N-representability conditions along a potential curve: starting from one C–N σ and one π bond and one unpaired electron of the radical cation of formyl cyanide

We compare three geometries.
A. C₂HNO⁺, the radical cation of formyl cyanide (SMILES O=CC#N, with its heavy atoms numbered from the left). Bond lengths in Å: C3–N 1.13.
B. C₂HNO⁺, the radical cation of formyl cyanide, with its C3–N bond stretched from 1.13 to 1.30 Å.
C. C₂HNO⁺, the radical cation of formyl cyanide, with its C3–N bond stretched from 1.13 to 1.50 Å.

We keep 5 electrons in 5 localized ROHF/6-31G* orbitals of the doublet, and freeze the other 22. Filled in the mean field: 1 = σ(C3–N), 2 = π(C3–N). Half filled: 3 = p(O). Empty: 4 = π*(C3–N), 5 = σ*(C3–N).

H = Σ h_pq E_pq + ½ Σ (pq|rs)(E_pq E_rs − δ_qr E_ps), where E_pq = a_p†a_q + b_p†b_q, and a and b annihilate up and down electrons. Our bounds are for this finite model, defined by these rounded integrals, with h_pq = h_qp, (pq|rs) = (qp|rs) = (rs|pq) and all others zero. Repulsion integrals under 10 were replaced by their mean field. All energies are in millihartree. H leaves out the nuclear repulsion and the frozen electrons' energy, which change with the geometry, so only the gaps can be compared between geometries. Each integral is given at A/B/C.
h11 = −3696/−3389/−3043, h22 = −2638/−2488/−2424, h33 = −1797/−1765/−1693, h44 = −2235/−2194/−2091, h55 = −1810/−2036/−2179, h13 = 47/49/55, h14 = 0/0/10, h15 = 98/90/132, h23 = −2/−3/−1, h24 = 69/61/85, h34 = −4/−4/0, h35 = −49/−56/−65, h45 = −7/−10/−24
(11|11) = 870/806/709, (11|22) = 614/570/524, (11|33) = 200/197/194, (11|44) = 593/555/512, (11|55) = 774/733/663, (22|22) = 540/513/554, (22|33) = 200/191/169, (22|44) = 541/511/443, (22|55) = 586/557/544, (33|33) = 741/739/735, (33|44) = 208/209/222, (33|55) = 203/198/190, (44|44) = 569/541/541, (44|55) = 595/564/511, (55|55) = 748/723/678
(12|12) = 90/72/51, (14|14) = 31/29/36, (15|15) = 151/165/170, (24|24) = 157/161/126, (25|25) = 38/34/30, (45|45) = 51/46/41
(11|13) = −31/−33/−33, (11|15) = −58/−38/0, (11|24) = −39/−27/0, (11|35) = 15/16/17, (22|13) = −15/−18/−25, (22|15) = −29/−37/−85, (22|24) = −30/−47/−102, (22|35) = 10/12/21, (22|45) = 0/0/12, (33|13) = 14/21/29, (33|15) = 19/22/25, (33|24) = 37/39/34, (33|34) = 0/0/−10, (33|35) = −16/−19/−25, (44|13) = −13/−15/−12, (44|15) = −30/0/53, (44|24) = −29/0/50, (55|13) = −25/−29/−32, (55|14) = 0/0/−13, (55|15) = −55/−49/−47, (55|24) = −36/−39/−44, (55|35) = 13/16/21
(12|14) = 0/0/18, (12|24) = 0/0/10, (12|25) = 0/0/−12, (12|45) = 61/52/37, (13|15) = 0/0/11, (13|24) = 0/0/10, (14|24) = 0/0/11, (14|25) = 33/30/23, (14|45) = 0/0/23, (15|24) = 117/124/114, (15|35) = −11/−14/−17, (15|45) = 0/0/−16, (24|35) = −10/−12/−13, (24|45) = 0/0/−10

We want one set of conditions that bounds the energy E of the lowest doublet well at all three geometries. Which are needed where? The variational 2-RDM (two-electron reduced density matrix) lower bound, or bootstrap, is a semidefinite program. Its unknowns are the one- and two-body moments (expectation values), and it minimizes ⟨H⟩ under conditions that the true state meets. The moments that it finds, the minimizer, need not be those of any state. They can be taken real, and averaged over spin rotations. For an open shell, averaging over rotations makes the program smaller but the bound weaker. We start with the sum rules ⟨N⟩ = 5, ⟨E_pq N⟩ = 5⟨E_pq⟩ and ⟨S²⟩ = ¾, and with ⟨O†O⟩ ≥ 0 for every O that removes two electrons (the P condition), adds two (Q) or moves one (G). At each step we try further conditions, going on to larger ones, up to a limit, if none gains much. We shortlist them by their results, and from that list keep the cheapest that lowers the largest gap at least two thirds as much as the best.

For orbital 1, say, α1 = a1†a1, β1 = b1†b1, α1′ = 1 − α1, n1 = E11, m1 = 2 − n1, q1 = n1 − 1, S1 is its spin, and z1, s1 and d1 project on zero, single and double occupation. Numbers are computed in floating point unless they are called proved. Proved bounds are rounded outwards. Unproved energies and gains can be off by 1 in their last digit, as we round them so that they add up. Working uses the printed numbers, an expectation value given without working uses the unrounded moments, and a 0 may be a small number rounded.

The upper bounds come from trial states. Their main configurations are given as the number of electrons in each orbital, with their weights rounded down.
At A, the lowest doublet eigenvector is at −10026.211, with 22100 96.7%, 20120 2.4%, 11111 0.53%, 02102 0.14%.
At B, the lowest doublet eigenvector is at −9353.159, with 22100 94.5%, 20120 4.0%, 11111 0.92%, 02102 0.30%, 21110 0.11%, 00122 0.03%.
At C, the lowest doublet eigenvector is at −8713.158, with 22100 91.7%, 20120 3.1%, 21110 2.0%, 11111 1.9%, 02102 0.62%, 12101 0.12%.

Step 1. P, Q and G leave gaps of 1.514, 2.587 and 4.525.

We look at A. We show a few of the moments, rounded, in units of 10⁻⁴. We mostly pick ones that differ a lot from the trial state's, or that a test below depends on.
moment | meaning | trial state | minimizer
m1n5 | holes in σ(C3–N) times electrons in σ*(C3–N) | 116 | 136
m2n5 | holes in π(C3–N) times electrons in σ*(C3–N) | 66 | 96
S1·S3 | spin correlation of σ(C3–N) and p(O) | 0 | −60
S2·S3 | spin correlation of π(C3–N) and p(O) | 0 | 95
S3·S5 | spin correlation of p(O) and σ*(C3–N) | 0 | −23
E51² | a pair from σ(C3–N) to σ*(C3–N) | −782 | −843
E41E52 | electrons from σ(C3–N) to π*(C3–N) and from π(C3–N) to σ*(C3–N) | 49 | −79
Against the trial state, the minimizer changes the terms of H that move no electrons by +2.30. Among the others, it saves most on moving two electrons from σ(C3–N) and π(C3–N) to π*(C3–N) and σ*(C3–N) (−1.47), then a pair from σ(C3–N) to σ*(C3–N) (−0.92), then a pair from π(C3–N) to π*(C3–N) (−0.53).

To find the numbered tests, we scan thousands of simple inequalities at the minimizer, and pick a few that it breaks, favouring short ones with a large estimated gain. For contrast, we sometimes add one that it meets.

(1) An odd number of electrons in σ(C3–N), π(C3–N) and σ*(C3–N) leaves a net spin. With Y = m1 + m2 − n5 − 1 and T = S1 + S2 + S5, Y + 2Tz is odd, so its square is at least 1, and averaging over rotations gives 3Y² + 4T² ≥ 3.
⟨Y²⟩ = ⟨1 − m1 − m2 + 3 n5 + 2 z1 + 2 z2 + 2 d5 + 2 m1m2 − 2 m1n5 − 2 m2n5⟩ = 10000 − 93 − 595 + 3(93) + 2(21) + 2(266) + 2(22) + 2(78) − 2(136) − 2(96) = 9901
⟨T²⟩ = ⟨¾ s1 + ¾ s2 + ¾ s5 + 2 S1·S2 + 2 S1·S5 + 2 S2·S5⟩ = ¾(50) + ¾(64) + ¾(48) + 2(−33) + 2(−28) + 2(19) = 37.5
⟨3Y² + 4T² − 3⟩ = 3(9901) + 4(37.5) − 30000 = −147, which is impossible. The trial state gives 2.9.

We look at B.
moment | meaning | trial state | minimizer
d5 | σ*(C3–N) doubly occupied | 37 | 49
S1·S3 | spin correlation of σ(C3–N) and p(O) | 0 | −112
S2·S3 | spin correlation of π(C3–N) and p(O) | 0 | 131
S4·S5 | spin correlation of π*(C3–N) and σ*(C3–N) | −45 | −64
E41E52 | electrons from σ(C3–N) to π*(C3–N) and from π(C3–N) to σ*(C3–N) | 28 | −95
Against the trial state, the minimizer changes the terms of H that move no electrons by +3.83. Among the others, it saves most on moving two electrons from σ(C3–N) and π(C3–N) to π*(C3–N) and σ*(C3–N) (−2.65), then a pair from σ(C3–N) to σ*(C3–N) (−1.64), then a pair from π(C3–N) to π*(C3–N) (−0.97).

(2) The spin of σ*(C3–N) can't pair fully with σ(C3–N) and π*(C3–N) at once. They have spin j ≤ 1, and its product with a spin ½ is at least −(j + 1)/2. So S5·(S1 + S4) ≥ −s5.
⟨s5 + S1·S5 + S4·S5⟩ = 85 + (−50) + (−64) = −29, which is impossible. The trial state gives 0.9.

We look at C.
moment | meaning | trial state | minimizer
d5 | σ*(C3–N) doubly occupied | 77 | 98
S2·S3 | spin correlation of π(C3–N) and p(O) | 0 | 228
S2·S5 | spin correlation of π(C3–N) and σ*(C3–N) | 47 | 74
S3·S5 | spin correlation of p(O) and σ*(C3–N) | −1 | −228
E41E52 | electrons from σ(C3–N) to π*(C3–N) and from π(C3–N) to σ*(C3–N) | 167 | −33
Against the trial state, the minimizer changes the terms of H that move no electrons by +7.53. Among the others, it saves most on moving two electrons from σ(C3–N) and π(C3–N) to π*(C3–N) and σ*(C3–N) (−4.81), then a pair from σ(C3–N) to σ*(C3–N) (−2.85), then an electron from π(C3–N) to π*(C3–N) (−1.74).

(3) The spin of π(C3–N) can couple to σ*(C3–N) only while that holds one electron, and S2·S5 is −¾ in a singlet and ¼ in a triplet. So S2·S5 ≤ ¼ s5.
⟨¼ s5 − S2·S5⟩ = ¼(219) − 74 = −19.25, which is impossible. The trial state gives 7.5.

(4) An odd number of electrons in σ(C3–N), p(O) and σ*(C3–N) leaves a net spin. With Y = m1 − q3 − n5 and T = S1 + S3 + S5, Y + 2Tz is odd, so 3Y² + 4T² ≥ 3.
⟨Y²⟩ = ⟨1 + m1 + n5 + 2 z1 − s3 + 2 d5 − 2 m1q3 − 2 m1n5 + 2 q3n5⟩ = 10000 + 408 + 415 + 2(100) − 9981 + 2(98) − 2(3) − 2(601) + 2(−4) = 22
⟨T²⟩ = ⟨¾ s1 + ¾ s3 + ¾ s5 + 2 S1·S3 + 2 S1·S5 + 2 S3·S5⟩ = ¾(208) + ¾(9981) + ¾(219) + 2(−152) + 2(−132) + 2(−228) = 6782
⟨3Y² + 4T² − 3⟩ = 3(22) + 4(6782) − 30000 = −2806, which is impossible. The trial state gives 430.

Erdahl's T1 condition is ⟨O†O + OO†⟩ ≥ 0 for any sum O of products of three annihilators. The three-body terms cancel. T2 is like T1, but for products of a creator followed by two annihilators. T2′ extends T2 by letting each of its two squares add its own single annihilators, on any of the same orbitals, to O. Braces limit O to some orbitals. Three sets in braces give the orbitals for each of O's three factors. Doublet or quartet limits O to that spin. We can ask that a few orbitals have a positive reduced density matrix, with only the electron numbers and spins that the other orbitals can complete. Its higher moments are new unknowns, shared with any other condition on those orbitals.
A condition's cost is its number of Lagrange multipliers: one for an equation or inequality, and r(r + 1)/2 for each spin block with r rows, which makes 1000 for P, Q and G. Its gain is the rise in the bound when we add it and solve again.
To search for good orbitals for a type of condition, we estimate the gains of many choices at one geometry, solve with up to three of the most promising, and list the best at that geometry. Other candidates may just take the orbitals of a numbered test. In all we solve with 18 conditions, and list 10.
condition | cost | gain at A | gain at B | gain at C | largest gap
(1) alone | 1 | 0.123 | 0.101 | 0.121 | 4.404
(4) alone | 1 | 0.021 | 0.064 | 0.250 | 4.275
quartet T2 on {3,5} | 3 | 0.000 | 0.000 | 0.010 | 4.515
quartet T1 on {1,2,4,5} | 10 | 0.388 | 0.381 | 0.264 | 4.261
density matrix of {2,5} | 15 | 0.077 | 0.099 | 0.115 | 4.410
(3) for every choice of orbitals | 20 | 0.125 | 0.202 | 0.208 | 4.317
(2) for every choice of orbitals | 30 | 0.517 | 0.561 | 0.540 | 3.985
quartet T2 on {1,4,5}†{1,5}{2,5} | 45 | 0.523 | 0.653 | 0.763 | 3.762
T2′ on {1,3}†{1}{5} | 58 | 0.021 | 0.065 | 0.244 | 4.281
doublet T1 on {2}{1,2,4}{1,4,5} | 66 | 0.202 | 0.389 | 1.083 | 3.442
We keep quartet T2 on {1,4,5}†{1,5}{2,5}, and the gaps become 0.991, 1.934 and 3.762.

Step 2. The largest gap is at C. The unit is now 10⁻⁵.
moment | meaning | trial state | minimizer
d5 | σ*(C3–N) doubly occupied | 769 | 940
m2n4 | holes in π(C3–N) times electrons in π*(C3–N) | 17191 | 19049
S2·S3 | spin correlation of π(C3–N) and p(O) | 0 | 2368
S3·S5 | spin correlation of p(O) and σ*(C3–N) | −9 | −2317
E51E42 | electrons from σ(C3–N) to σ*(C3–N) and from π(C3–N) to π*(C3–N) | −23795 | −25506

(5) This tests the spins and occupations of π(C3–N), p(O) and π*(C3–N) with the T2 operators u = E32a4 and v = E34a2, writing (u,v) for ⟨u†v + vu†⟩.
(u,u) = ⟨½ m2 + ½ n4 + ½ m2q3 − ½ m2n4 − ½ q3n4 − 2 S2·S3⟩ = ½(11832) + ½(11734) + ½(111) − ½(19049) − ½(25) − 2(2368) = −2434.5, which is already impossible
(v,v) = ⟨½ m2 + ½ n4 + ½ m2q3 − ½ m2n4 − ½ q3n4 − 2 S3·S4⟩ = ½(11832) + ½(11734) + ½(111) − ½(19049) − ½(25) − 2(694) = 913.5
(u,v) = ⟨−¼ m2 − ¼ n4 − ¼ m2q3 + ¼ m2n4 + ¼ q3n4 + S2·S3 − S2·S4 + S3·S4⟩ = −¼(11832) − ¼(11734) − ¼(111) + ¼(19049) + ¼(25) + 2368 − (−2560) + 694 ≈ 4471
For O = 2u − v, (O,O) = 4(−2434.5) + 913.5 − 4(4471) = −26708.5, which is impossible. The trial state gives 4323.

(6) X = m2 − n4, or 2 less the electrons in π(C3–N) and π*(C3–N), takes integer values, so X² ≥ X.
⟨X⟩ = ⟨m2 − n4⟩ = 11832 − 11734 = 98
⟨X²⟩ = ⟨m2 + n4 + 2 z2 + 2 d4 − 2 m2n4⟩ = 11832 + 11734 + 2(3664) + 2(3703) − 2(19049) = 202
⟨½X(X − 1)⟩ = ½(202) − ½(98) = 52, so it holds. The trial state gives 205.

(7) W = 2 S1·S5 + S3·S5 vanishes unless σ*(C3–N) has an unpaired electron. If only orbital 1 has one too, W ≥ −3/2, and if only 3 has, W ≥ −¾. If both have, W is ¾ in the quartet and −¾ ± ½√3 in the doublets. So, rounding down, W ≥ −(13/8) s5.
⟨(13/8) s5 + 2 S1·S5 + S3·S5⟩ = (13/8)(2215) + 2(−1325) + (−2317) ≈ −1368, which is impossible. The trial state gives 1037. Mixing in 1368/2405 ≈ 57% of the trial state would repair it, so alone it can close at most that much of the gap.

We solve with 25 conditions, and list 11. From a long list like this one we also drop some at random, but never the best of all at that geometry.
condition | cost | gain at A | gain at B | gain at C | largest gap
(7) alone | 1 | 0.003 | 0.014 | 0.071 | 3.691
(5) with any coefficients | 3 | 0.016 | 0.048 | 0.164 | 3.598
T2 on {3}†{2}{4} | 4 | 0.016 | 0.048 | 0.164 | 3.598
(6) for every choice of orbitals | 10 | 0.001 | 0.000 | 0.000 | 3.762
density matrix of {1,4} | 15 | 0.080 | 0.088 | 0.130 | 3.632
quartet T2 on {2,3}†{1,5}{2,5} | 21 | 0.021 | 0.056 | 0.246 | 3.516
doublet T1 on {5}{1,2}{1,2,4} | 36 | 0.235 | 0.284 | 0.558 | 3.204
T1 on {1,4,5} | 37 | 0.249 | 0.265 | 0.282 | 3.480
(7) for every choice of orbitals | 60 | 0.051 | 0.029 | 0.077 | 3.685
T2 on {1,3,5}†{2,4}{2,4} | 84 | 0.091 | 0.278 | 0.709 | 3.053
T1 on {2}{1,4,5}{2,3,4} | 120 | 0.128 | 0.314 | 1.044 | 2.718
We keep T2 on {1,3,5}†{2,4}{2,4}, and the gaps become 0.900, 1.656 and 3.053.

Step 3. The largest gap is at C. The unit is now 10⁻⁴.
moment | meaning | trial state | minimizer
m1q3 | holes in σ(C3–N) times excess electrons in p(O) | 3 | −15
S2·S3 | spin correlation of π(C3–N) and p(O) | 0 | 44
S3·S5 | spin correlation of p(O) and σ*(C3–N) | −1 | −83
E32E21 | electrons from π(C3–N) to p(O) and from σ(C3–N) to π(C3–N) | −14 | −150
E51E42 | electrons from σ(C3–N) to σ*(C3–N) and from π(C3–N) to π*(C3–N) | −2380 | −2507

(8) An orbital that is empty or doubly occupied acts as a spin ½ (Anderson's pseudospin), which adding a pair flips. W = ¼[(n1 − 1)(n3 − 1) + (E13² + E31²)] is a product of the pseudospins of σ(C3–N) and p(O). It is ¼ or −¾ if neither is singly occupied, and otherwise 0. So W ≤ ¼(1 − s3).
⟨¼(1 − s3) − W⟩ = ⟨¼ − ¼ q3 − ¼ s3 + ¼ m1q3 − ½ E31²⟩ = 2500 − ¼(13) − ¼(9985) + ¼(−15) − ½(0) = −3.25, which is impossible. The trial state gives 1.8.

(9) This tests the amplitude for moving an electron from σ(C3–N) to p(O) with the T2 operators u = b1†a3b3, v = b2†a2b3 and w = b4†b3a4.
(u,u) = ⟨β1′α3β3 + β1α3′β3′⟩ = ⟨½ − ½ q3 − ½ s3 + ½ m1q3⟩ = 5000 − ½(13) − ½(9985) + ½(−15) = −6.5, which is already impossible
(v,v) = ⟨α2β2′β3 + α2′β2β3′⟩ = ⟨½ m2 − z2 − ⅔ S2·S3⟩ = ½(1155) − 358 − ⅔(44) ≈ 190
(w,w) = ⟨β3α4β4′ + β3′α4′β4⟩ = ⟨½ n4 − d4 − ⅔ S3·S4⟩ = ½(1139) − 356 − ⅔(−16) ≈ 224
(u,v) = ⟨−a3†b2†b1a2⟩ = ⟨⅙ E31m2 − ⅓ E32E21⟩ = ⅙(−99) − ⅓(−150) = 33.5
(u,w) = ⟨a3†b4†b1a4⟩ = ⟨⅙ E31n4 + ⅓ E41E34⟩ = ⅙(−125) + ⅓(71) ≈ 2.8
(v,w) = ⟨a2†b4†b2a4⟩ = ⟨−⅔ S2·S4⟩ = −⅔(−267) = 178
For O = 3u − v + w, (O,O) = 9(−6.5) + 190 + 224 − 6(33.5) + 6(2.8) − 2(178) ≈ −185, which is impossible. The trial state gives 85.

We solve with 16 conditions, and list 7.
condition | cost | gain at A | gain at B | gain at C | largest gap
(9) with any coefficients | 6 | 0.001 | 0.005 | 0.069 | 2.984
density matrix of {1,3} | 15 | 0.001 | 0.009 | 0.027 | 3.026
quartet T2 on {1,3,5} | 45 | 0.000 | 0.001 | 0.011 | 3.042
(9) for every choice of orbitals | 60 | 0.005 | 0.005 | 0.054 | 2.999
density matrix of {1,4,5} | 103 | 0.248 | 0.268 | 0.232 | 2.821
T2′ on {1,4}†{4}{1,2,4} | 146 | 0.054 | 0.093 | 0.042 | 3.011
doublet T1 on {1,5}{1,2,4}{2,4,5} | 171 | 0.438 | 0.639 | 0.867 | 2.186
We keep doublet T1 on {1,5}{1,2,4}{2,4,5}, and the gaps become 0.462, 1.017 and 2.186.

Step 4. The largest gap is at C. The unit is now 10⁻⁵.
moment | meaning | trial state | minimizer
m1n5 | holes in σ(C3–N) times electrons in σ*(C3–N) | 4962 | 5358
S2·S3 | spin correlation of π(C3–N) and p(O) | 0 | 431
S3·S5 | spin correlation of p(O) and σ*(C3–N) | −9 | −511
E43 | an electron from p(O) to π*(C3–N) | 240 | 699
E51E42 | electrons from σ(C3–N) to σ*(C3–N) and from π(C3–N) to π*(C3–N) | −23795 | −24778

(10) This tests the amplitude for moving an electron from p(O) to π*(C3–N) with the T2′ operators u = q3a2, v = E32a4 and w = E34a2.
(u,u) = ⟨1 − s3⟩ = 117
(v,v) = ⟨½ m2 + ½ n4 + ½ m2q3 − ½ m2n4 − ½ q3n4 − 2 S2·S3⟩ = 1438
(w,w) = ⟨½ m2 + ½ n4 + ½ m2q3 − ½ m2n4 − ½ q3n4 − 2 S3·S4⟩ = 2894
(u,v) = ⟨−½ E43 + ½ E43m3 + ½ E42E23⟩ = −209
(u,w) = ⟨E43 − E43m3 − ½ E43m2⟩ = 485
(v,w) = ⟨−¼ m2 − ¼ n4 − ¼ m2q3 + ¼ m2n4 + ¼ q3n4 + S2·S3 − S2·S4 + S3·S4⟩ = 1791
For O = 2u + v − w, (O,O) = 4(117) + 1438 + 2894 + 4(−209) − 4(485) − 2(1791) = −1558, which is impossible. The trial state gives 1278.

(11) This tests the amplitude for moving two electrons from π(C3–N) and π*(C3–N) to σ(C3–N) and σ*(C3–N) with the T2 operators u = b4†a1a5, v = b5†a2a5 and w = b4†a3a5.
(u,u) = ⟨α1β4′α5 + α1′β4α5′⟩ = ⟨½ n5 + ¼ m1n4 − ¼ m1n5 − ¼ n4n5 + ⅓ S1·S4 + ⅓ S1·S5 + ⅓ S4·S5⟩ = 116
(v,v) = ⟨α2α5β5′ + α2′α5′β5⟩ = ⟨½ n5 − d5 + ⅔ S2·S5⟩ = 1467
(w,w) = ⟨α3β4′α5 + α3′β4α5′⟩ = ⟨¼ n4 + ¼ n5 − ¼ q3n4 + ¼ q3n5 − ¼ n4n5 + ⅓ S3·S4 + ⅓ S3·S5 + ⅓ S4·S5⟩ = 2563
(u,v) = ⟨−a1†b5†b4a2⟩ = ⟨−⅓ E12E54 − ⅙ E52E14⟩ = 381
(u,w) = ⟨−a3†a1β4 + a3†a1α5⟩ = ⟨−⅓ E31n4 + ⅙ E31n5 − ⅙ E41E34 − ⅙ E51E35⟩ = 372
(v,w) = ⟨−a3†b5†b4a2⟩ = ⟨−⅓ E32E54 − ⅙ E52E34⟩ = −63
For O = 8u − 2v − w, (O,O) = 64(116) + 4(1467) + 2563 − 32(381) − 16(372) + 4(−63) = −2541, which is impossible. The trial state gives 2477. So alone it can close at most 2541/5018 ≈ 51% of the gap.

We solve with 24 conditions, and list 11.
condition | cost | gain at A | gain at B | gain at C | largest gap
(11) alone | 1 | 0.003 | 0.027 | 0.036 | 2.150
quartet T2 on {1,4,5} | 45 | 0.004 | 0.006 | 0.000 | 2.186
quartet T1 | 55 | 0.099 | 0.219 | 0.422 | 1.764
T2′ on {3}†{2}{3,4} | 58 | 0.000 | 0.000 | 0.013 | 2.173
density matrix of {1,3,5} | 103 | 0.037 | 0.081 | 0.268 | 1.918
density matrix of {2,3,4} | 103 | 0.002 | 0.002 | 0.036 | 2.150
quartet T2 on {1,3,5}†{1,4,5}{2,4,5} | 171 | 0.079 | 0.160 | 0.313 | 1.873
T1 on {1,3,4,5} | 220 | 0.036 | 0.095 | 0.392 | 1.794
T1 on {4,5}{1,2,3,5}{1,2,3,5} | 451 | 0.166 | 0.329 | 0.807 | 1.379
quartet T2 on {1,2,3,4,5}†{1,4,5}{2,4,5} | 465 | 0.120 | 0.222 | 0.428 | 1.758
doublet T1 on {1,2,3}{1,3,5}{3,4,5} | 465 | 0.145 | 0.310 | 0.711 | 1.475
We keep T1 on {4,5}{1,2,3,5}{1,2,3,5}, and the gaps become 0.296, 0.688 and 1.379.

Step 5. The largest gap is at C. The unit is now 10⁻⁴.
moment | meaning | trial state | minimizer
n5 | electrons in σ*(C3–N) | 371 | 393
S2·S3 | spin correlation of π(C3–N) and p(O) | 0 | 8
S3·S5 | spin correlation of p(O) and σ*(C3–N) | −1 | −14
E51² | a pair from σ(C3–N) to σ*(C3–N) | −1631 | −1688
E51E42 | electrons from σ(C3–N) to σ*(C3–N) and from π(C3–N) to π*(C3–N) | −2380 | −2487

We solve with 22 conditions, and list 11.
condition | cost | gain at A | gain at B | gain at C | largest gap
quartet T2 on {1,2,3} | 45 | 0.000 | 0.000 | 0.000 | 1.379
quartet T1 | 55 | 0.035 | 0.069 | 0.075 | 1.304
density matrix of {1,3,5} | 103 | 0.000 | 0.005 | 0.039 | 1.340
density matrices of {1,2,3}, {1,3,5}, {2,3,4} and {3,4,5} | 412 | 0.002 | 0.011 | 0.064 | 1.315
doublet T1 on {1,4}{1,3,4,5}{2,3,4,5} | 465 | 0.022 | 0.071 | 0.134 | 1.245
doublet T1 | 820 | 0.063 | 0.148 | 0.244 | 1.135
quartet T2 on {1,2,4,5}†{1,3,4,5}{2,3,4,5} | 820 | 0.072 | 0.128 | 0.145 | 1.234
all of T1 | 875 | 0.081 | 0.181 | 0.262 | 1.117
T2′ on {1,2,3,4,5}†{4}{1,2,4,5} | 1155 | 0.032 | 0.118 | 0.049 | 1.330
T2′ on {1,2,3,4,5}†{4,5}{1,2,4,5} | 2810 | 0.153 | 0.350 | 0.301 | 1.078
T2′ on {1,2,4,5} | 2928 | 0.033 | 0.116 | 0.165 | 1.214
We keep doublet T1, and the gaps become 0.233, 0.540 and 1.135.

Step 6. The largest gap is at C.
moment | meaning | trial state | minimizer
n5 | electrons in σ*(C3–N) | 371 | 392
S2·S3 | spin correlation of π(C3–N) and p(O) | 0 | 7
S3·S5 | spin correlation of p(O) and σ*(C3–N) | −1 | −13
E51² | a pair from σ(C3–N) to σ*(C3–N) | −1631 | −1683
E51E42 | electrons from σ(C3–N) to σ*(C3–N) and from π(C3–N) to π*(C3–N) | −2380 | −2496

We solve with 5 conditions, and list 3.
condition | cost | gain at A | gain at B | gain at C | largest gap
density matrix of {1,2,4,5} | 750 | 0.074 | 0.192 | 0.355 | 0.780
quartet T2 on {1,2,4,5}†{1,3,4,5}{2,3,4,5} | 820 | 0.033 | 0.051 | 0.051 | 1.084
T2′ on {1,2,4,5}†{1,2,4,5}{1,2,3,4,5} | 6491 | 0.216 | 0.476 | 0.718 | 0.417
We keep T2′ on {1,2,4,5}†{1,2,4,5}{1,2,3,4,5}, and the gaps become 0.017, 0.064 and 0.417.

The non-parallelity error, the largest gap less the smallest, has gone from 3.011 to 0.400. For comparison, P, Q and G would leave 0.217, 0.507 and 1.117 with all of T1 at a cost of 875, or 0.007, 0.031 and 0.221 with all of T2′ at a cost of 10455.

For the member of the multiplet with Sz = S, which S₊ annihilates, instead of the average over rotations, P, Q and G alone would cost 2795 and leave an energy gap of 0.966 at A, 1.821 at B and 3.061 at C.

For the conditions that we kept, the Lagrange multipliers write H as a constant plus terms with nonnegative expectation values (a sum-of-squares certificate, too long to print). Rounding them and the trial states, checking in exact arithmetic and rounding the result outwards proves −10026.228 ≤ E(A) ≤ −10026.210, −9353.224 ≤ E(B) ≤ −9353.159 and −8713.576 ≤ E(C) ≤ −8713.157.
Evaluating the certificate in the trial state shows where the remaining gap at C is, rounded so as to add up: 0.002 in P, 0.009 in Q, 0.160 in G, 0.001 in T1 on {4,5}{1,2,3,5}{1,2,3,5}, 0.014 in doublet T1 and 0.231 in T2′ on {1,2,4,5}†{1,2,4,5}{1,2,3,4,5}. The other conditions have under 0.001 each.